Anticommuting sets for a cluster–Ising model on an infinite triangular tube

Each site has a spin ½ with Pauli matrices X, Y, Z, and a string is a product of these. H is the sum of h over all shifts of the site numbers by multiples of 3. Enclose the ground-state energy per cell, e₀, for
  (a) h = −3Z₁X₄Z₅Z₆Z₇ − 3Z₂Z₄X₅Z₆Z₈ − 3Z₃Z₄Z₅X₆Z₉ − 2Y₁Y₂ − 2Y₁Y₃ − 2Y₁Y₄ − 2Y₂Y₃ − 2Y₂Y₅ − 2Y₃Y₆
  (b) h = −Z₁X₄Z₅Z₆Z₇ − Z₂Z₄X₅Z₆Z₈ − Z₃Z₄Z₅X₆Z₉ − 2Y₁Y₂ − 2Y₁Y₃ + Y₁Y₄ − 2Y₂Y₃ + Y₂Y₅ + Y₃Y₆
  (c) h = −Z₁X₄Z₅Z₆Z₇ − Z₂Z₄X₅Z₆Z₈ − Z₃Z₄Z₅X₆Z₉ − Z₁Z₂ − Z₁Z₃ − 2Z₁Z₄ − Z₂Z₃ − 2Z₂Z₅ − 2Z₃Z₆

Bounds are rounded outwards (lower ones down, upper ones up). Percentages come from the rounded numbers as printed.

(a) Giving each term its own lowest eigenvalue, e₀ ≥ −21. After averaging the state over shifts, a string and its shifts have the same mean. These terms anticommute:
  Z₁X₄Z₅Z₆Z₇ with Y₁Y₂, Y₁Y₃, Y₂Y₅, Y₃Y₆, Y₅Y₈, Y₆Y₉, Y₇Y₈, Y₇Y₉, Y₇Y₁₀
  Z₂Z₄X₅Z₆Z₈ with Y₁Y₂, Y₁Y₄, Y₂Y₃, Y₃Y₆, Y₄Y₇, Y₆Y₉, Y₇Y₈, Y₈Y₉, Y₈Y₁₁
  Z₃Z₄Z₅X₆Z₉ with Y₁Y₃, Y₁Y₄, Y₂Y₃, Y₂Y₅, Y₄Y₇, Y₅Y₈, Y₇Y₉, Y₈Y₉, Y₉Y₁₂
  Y₁Y₄ with Z₄X₇Z₈Z₉Z₁₀
  Y₂Y₅ with Z₅Z₇X₈Z₉Z₁₁
  Y₃Y₆ with Z₆Z₇Z₈X₉Z₁₂
A sum Σ aP of mutually anticommuting strings squares to Σ a², so it is at least −√(Σ a²). Splitting the terms into such groups,
  −2Y₁Y₄ − 3Z₂Z₄X₅Z₆Z₈ ≥ −√(4 + 9) = −√13
  −2Y₂Y₅ − 3Z₁X₄Z₅Z₆Z₇ ≥ −√(4 + 9) = −√13
  −2Y₃Y₆ − 3Z₆Z₇Z₈X₉Z₁₂ ≥ −√(4 + 9) = −√13
  −2Y₁Y₂ − 2Y₁Y₃ − 2Y₂Y₃ ≥ −6 (term by term)
and e₀ ≥ −6 − 3√13 ≥ −16.8167.

Putting a = ⟨P⟩ gives Σ⟨P⟩² ≤ 1 on any such set. These inequalities can be added with weights, even where the sets overlap. The weighted sets
  1 × {Z₁X₄Z₅Z₆Z₇, Y₁Y₂}
  1 × {Z₁X₄Z₅Z₆Z₇, Y₂Y₅}
  1 × {Z₂Z₄X₅Z₆Z₈, Y₁Y₄}
  1 × {Z₂Z₄X₅Z₆Z₈, Y₃Y₆}
  1 × {Z₃Z₄Z₅X₆Z₉, Y₁Y₃}
  1 × {Z₃Z₄Z₅X₆Z₉, Y₂Y₃}
add up to 2⟨Z₁X₄Z₅Z₆Z₇⟩² + 2⟨Z₂Z₄X₅Z₆Z₈⟩² + 2⟨Z₃Z₄Z₅X₆Z₉⟩² + ⟨Y₁Y₂⟩² + ⟨Y₁Y₃⟩² + ⟨Y₁Y₄⟩² + ⟨Y₂Y₃⟩² + ⟨Y₂Y₅⟩² + ⟨Y₃Y₆⟩² ≤ 6. By Cauchy–Schwarz, with each squared coupling divided by its coefficient in that sum,
  ⟨h⟩² ≤ 6·(9/2 + 9/2 + 9/2 + 4 + 4 + 4 + 4 + 4 + 4) = 225,
so e₀ ≥ −15.

For an upper bound, take these blocks side by side (unnormalized, with Z = 1 on ↑), repeated every three sites:
  |↑⟩ − i|↓⟩ on site 1, with ⟨X₁⟩ = ⟨Z₁⟩ = 0, ⟨Y₁⟩ = −1
  |↑⟩ − i|↓⟩ on site 2, with ⟨X₂⟩ = ⟨Z₂⟩ = 0, ⟨Y₂⟩ = −1
  |↑⟩ − i|↓⟩ on site 3, with ⟨X₃⟩ = ⟨Z₃⟩ = 0, ⟨Y₃⟩ = −1
A term's mean is the product of its parts' means in the blocks. This gives ⟨h⟩ = −2·(−1)·(−1) − 2·(−1)·(−1) − 2·(−1)·(−1) − 2·(−1)·(−1) − 2·(−1)·(−1) − 2·(−1)·(−1) = −12.

Hence −15 ≤ e₀ ≤ −12, a gap of 25% of the trial energy's depth below the spectrum's mean (at 0). A ring of 12 sites gives −12.838 (uncertified).

(b) Term by term, e₀ ≥ −12. Grouping the terms,
  −2Y₁Y₂ − Z₁X₄Z₅Z₆Z₇ ≥ −√(4 + 1) = −√5
  −2Y₁Y₃ − Z₃Z₄Z₅X₆Z₉ ≥ −√(4 + 1) = −√5
  −2Y₂Y₃ − Z₂Z₄X₅Z₆Z₈ ≥ −√(4 + 1) = −√5
  Y₁Y₄ + Y₂Y₅ + Y₃Y₆ ≥ −3 (term by term)
and e₀ ≥ −3 − 3√5 ≥ −9.7083.

The weighted sets
  2 × {Z₁X₄Z₅Z₆Z₇, Y₁Y₂}
  1 × {Z₁X₄Z₅Z₆Z₇, Y₂Y₅}
  1 × {Z₂Z₄X₅Z₆Z₈, Y₂Y₃}
  1 × {Z₂Z₄X₅Z₆Z₈, Y₁Y₄}
  1 × {Z₂Z₄X₅Z₆Z₈, Y₃Y₆}
  2 × {Z₃Z₄Z₅X₆Z₉, Y₁Y₃}
  1 × {Z₃Z₄Z₅X₆Z₉, Y₂Y₃}
add up to 3⟨Z₁X₄Z₅Z₆Z₇⟩² + 3⟨Z₂Z₄X₅Z₆Z₈⟩² + 3⟨Z₃Z₄Z₅X₆Z₉⟩² + 2⟨Y₁Y₂⟩² + 2⟨Y₁Y₃⟩² + ⟨Y₁Y₄⟩² + 2⟨Y₂Y₃⟩² + ⟨Y₂Y₅⟩² + ⟨Y₃Y₆⟩² ≤ 9. By Cauchy–Schwarz,
  ⟨h⟩² ≤ 9·(1/3 + 1/3 + 1/3 + 4/2 + 4/2 + 1 + 4/2 + 1 + 1) = 90,
so e₀ ≥ −3√10 ≥ −9.4869.

For an upper bound, take the uniform mixture with Y₁Y₂ = Y₁Y₃ = 1, Y₁Y₄ = −1, repeated every three sites. Only products of the fixed strings have nonzero means, so ⟨Z₁X₄Z₅Z₆Z₇⟩ = ⟨Z₂Z₄X₅Z₆Z₈⟩ = ⟨Z₃Z₄Z₅X₆Z₉⟩ = 0, ⟨Y₂Y₃⟩ = 1, ⟨Y₂Y₅⟩ = ⟨Y₃Y₆⟩ = −1. This gives ⟨h⟩ = −2 − 2 − 1 − 2 − 1 − 1 = −9.

Hence −9.4869 ≤ e₀ ≤ −9, a gap of 5.4% of the trial energy's depth below the spectrum's mean (at 0). A ring of 12 sites gives −9.112.

(c) Term by term, e₀ ≥ −12. These terms anticommute:
  Z₁X₄Z₅Z₆Z₇ with Z₁Z₄, Z₄Z₅, Z₄Z₆, Z₄Z₇
  Z₂Z₄X₅Z₆Z₈ with Z₂Z₅, Z₄Z₅, Z₅Z₆, Z₅Z₈
  Z₃Z₄Z₅X₆Z₉ with Z₃Z₆, Z₄Z₆, Z₅Z₆, Z₆Z₉
Grouping the terms,
  −2Z₁Z₄ − Z₁X₄Z₅Z₆Z₇ ≥ −√(4 + 1) = −√5
  −2Z₂Z₅ − Z₂Z₄X₅Z₆Z₈ ≥ −√(4 + 1) = −√5
  −2Z₃Z₆ − Z₃Z₄Z₅X₆Z₉ ≥ −√(4 + 1) = −√5
  −Z₁Z₂ − Z₁Z₃ − Z₂Z₃ ≥ −3 (term by term)
and e₀ ≥ −3 − 3√5 ≥ −9.7083.

The weighted sets
  2 × {Z₁X₄Z₅Z₆Z₇, Z₁Z₄}
  1 × {Z₁X₄Z₅Z₆Z₇, Z₄Z₅}
  2 × {Z₂Z₄X₅Z₆Z₈, Z₂Z₅}
  1 × {Z₂Z₄X₅Z₆Z₈, Z₅Z₆}
  2 × {Z₃Z₄Z₅X₆Z₉, Z₃Z₆}
  1 × {Z₃Z₄Z₅X₆Z₉, Z₄Z₆}
add up to 3⟨Z₁X₄Z₅Z₆Z₇⟩² + 3⟨Z₂Z₄X₅Z₆Z₈⟩² + 3⟨Z₃Z₄Z₅X₆Z₉⟩² + ⟨Z₁Z₂⟩² + ⟨Z₁Z₃⟩² + 2⟨Z₁Z₄⟩² + ⟨Z₂Z₃⟩² + 2⟨Z₂Z₅⟩² + 2⟨Z₃Z₆⟩² ≤ 9. By Cauchy–Schwarz,
  ⟨h⟩² ≤ 9·(1/3 + 1/3 + 1/3 + 1 + 1 + 4/2 + 1 + 4/2 + 4/2) = 90,
so e₀ ≥ −3√10 ≥ −9.4869.

For an upper bound, take the state, repeated every three sites:
  |↑↓↓⟩ + |↓↑↓⟩ + |↓↓↑⟩ + 7|↓↓↓⟩ on sites 1, 2 and 3, with ⟨Z₁⟩ = ⟨Z₂⟩ = ⟨Z₃⟩ = −25/26, ⟨Z₁Z₂⟩ = ⟨Z₁Z₃⟩ = ⟨Z₂Z₃⟩ = 12/13, ⟨X₁Z₂Z₃⟩ = ⟨Z₁X₂Z₃⟩ = ⟨Z₁Z₂X₃⟩ = 7/26
This gives ⟨h⟩ = −(−25/26)·(7/26)·(−25/26) − (−25/26)·(7/26)·(−25/26) − (−25/26)·(7/26)·(−25/26) − 12/13 − 12/13 − 2·(−25/26)·(−25/26) − 12/13 − 2·(−25/26)·(−25/26) − 2·(−25/26)·(−25/26) ≤ −9.0633.

Hence −9.4869 ≤ e₀ ≤ −9.0633, a gap of 4.7% of the trial energy's depth below the spectrum's mean (at 0). A ring of 12 sites gives −9.251.